Quantum Max Cut on a pair of 6-rings joined by one bond, with weights

On 12 qubits, hᵢⱼ = (1 − SWAPᵢⱼ)/2 projects on a singlet. Bound the top eigenvalue λ of Σ w hᵢⱼ over the 13 edges:
w = 3 on 1–6
w = 2 on 1–7, 3–4, 5–6, 10–11
w = 1 on 1–2, 2–3, 4–5, 7–8, 7–12, 8–9, 9–10, 11–12

Bounds are rounded outwards (lower ones down, upper ones up). Percentages come from the printed bounds, and the share of λ that the matching achieves is rounded down.

Any state's score bounds λ from below. A maximum cut, {1,3,5,8,10,12} | {2,4,6,7,9,11}, takes every edge, and scores 19/2 as a product state. Singlets on the matching 1–6, 3–4, 7–12, 8–9, 10–11 leave 1/4 on the other edges, and score 9 + 10/4 = 11.5.

From above, a star of d edges has Σh ≤ (d+1)/2, so the positive parts of 2⟨h⟩ − 1 form a fractional matching. Its dual, yᵢ + yⱼ ≥ w with y = 2 on {6,11} and 1 on {1,3,4,7,9} (0 elsewhere), gives λ ≤ (19 + 9)/2 = 14.

Squares of Hermitian operators are nonnegative, and expand by h² = h and {hᵢⱼ, hᵢₖ} = (hᵢⱼ + hᵢₖ − hⱼₖ)/2.
  (2 − (h₁,₂ + h₁,₆ + h₁,₇))² = 4 − 2(h₁,₂ + h₁,₆ + h₁,₇) − 0.5(h₂,₆ + h₂,₇ + h₆,₇), weight 18
  (3 − 2(h₂,₃ + h₃,₄))² = 9 − 6(h₂,₃ + h₃,₄) − 2h₂,₄, weight 6
  (3 − 2(h₃,₄ + h₄,₅))² = 9 − 6(h₃,₄ + h₄,₅) − 2h₃,₅, weight 6
  (3 − 2(h₁,₆ + h₅,₆))² = 9 − 6(h₁,₆ + h₅,₆) − 2h₁,₅, weight 12
  (2 − (h₁,₇ + h₇,₈ + h₇,₁₂))² = 4 − 2(h₁,₇ + h₇,₈ + h₇,₁₂) − 0.5(h₁,₈ + h₁,₁₂ + h₈,₁₂), weight 18
  (4 − 3h₈,₉ − 2h₉,₁₀)² = 16 − 12h₈,₉ − 9h₉,₁₀ − 3h₈,₁₀, weight 3
  (4 − 2h₉,₁₀ − 3h₁₀,₁₁)² = 16 − 9h₉,₁₀ − 12h₁₀,₁₁ − 3h₉,₁₁, weight 1
  (5 − 4h₁₀,₁₁ − 2h₁₁,₁₂)² = 25 − 20h₁₀,₁₁ − 12h₁₁,₁₂ − 4h₁₀,₁₂, weight 3
The weighted sum is ≥ 0, with constant 18×4 + 6×9 + 6×9 + 12×9 + 18×4 + 3×16 + 16 + 3×25 = 499. Dropping non-edges, each coefficient of −h should reach 36w:
  1–2: 18×2 = 36
  1–6: 18×2 + 12×6 = 108
  1–7: 2×18×2 = 72
  2–3: 6×6 = 36
  3–4: 2×6×6 = 72
  4–5: 6×6 = 36
  5–6: 12×6 = 72
  7–8: 18×2 = 36
  7–12: 18×2 = 36
  8–9: 3×12 = 36
  9–10: 3×9 + 9 = 36
  10–11: 12 + 3×20 = 72
  11–12: 3×12 = 36
So λ ≤ 499/36 < 13.8612.

Diagonalization certifies 13.2420 ≤ λ ≤ 13.2421. Measured from the lower end, the stars are 5.7% off and these squares 4.7%. At level k of a hierarchy, a semidefinite program finds the best sum of squares of degree-k polynomials in Paulis or swaps:
  Pauli level 1 (66 moments): λ ≤ 19.0001, 43% off
  swap level 1 (1551 moments, 0.8 s): λ ≤ 13.3213, 0.60% off
  Pauli level 2 (1551 moments, 1 s): λ ≤ 13.2519, 0.075% off

Uncertified ⟨h⟩ at swap level 1 (in brackets, the top eigenstate): 0.59 (0.61) on 1–2, 0.73 (0.73) on 1–6, 0.60 (0.57) on 1–7, 0.61 (0.60) on 2–3, 0.85 (0.86) on 3–4, 0.58 (0.56) on 4–5, 0.73 (0.73) on 5–6, 0.58 (0.56) on 7–8, 0.73 (0.74) on 7–12, 0.84 (0.84) on 8–9, 0.54 (0.53) on 9–10, 0.87 (0.88) on 10–11, 0.56 (0.54) on 11–12.

By the printed squares alone, the matching achieves 11.5/13.8612 ≥ 82.9% of λ.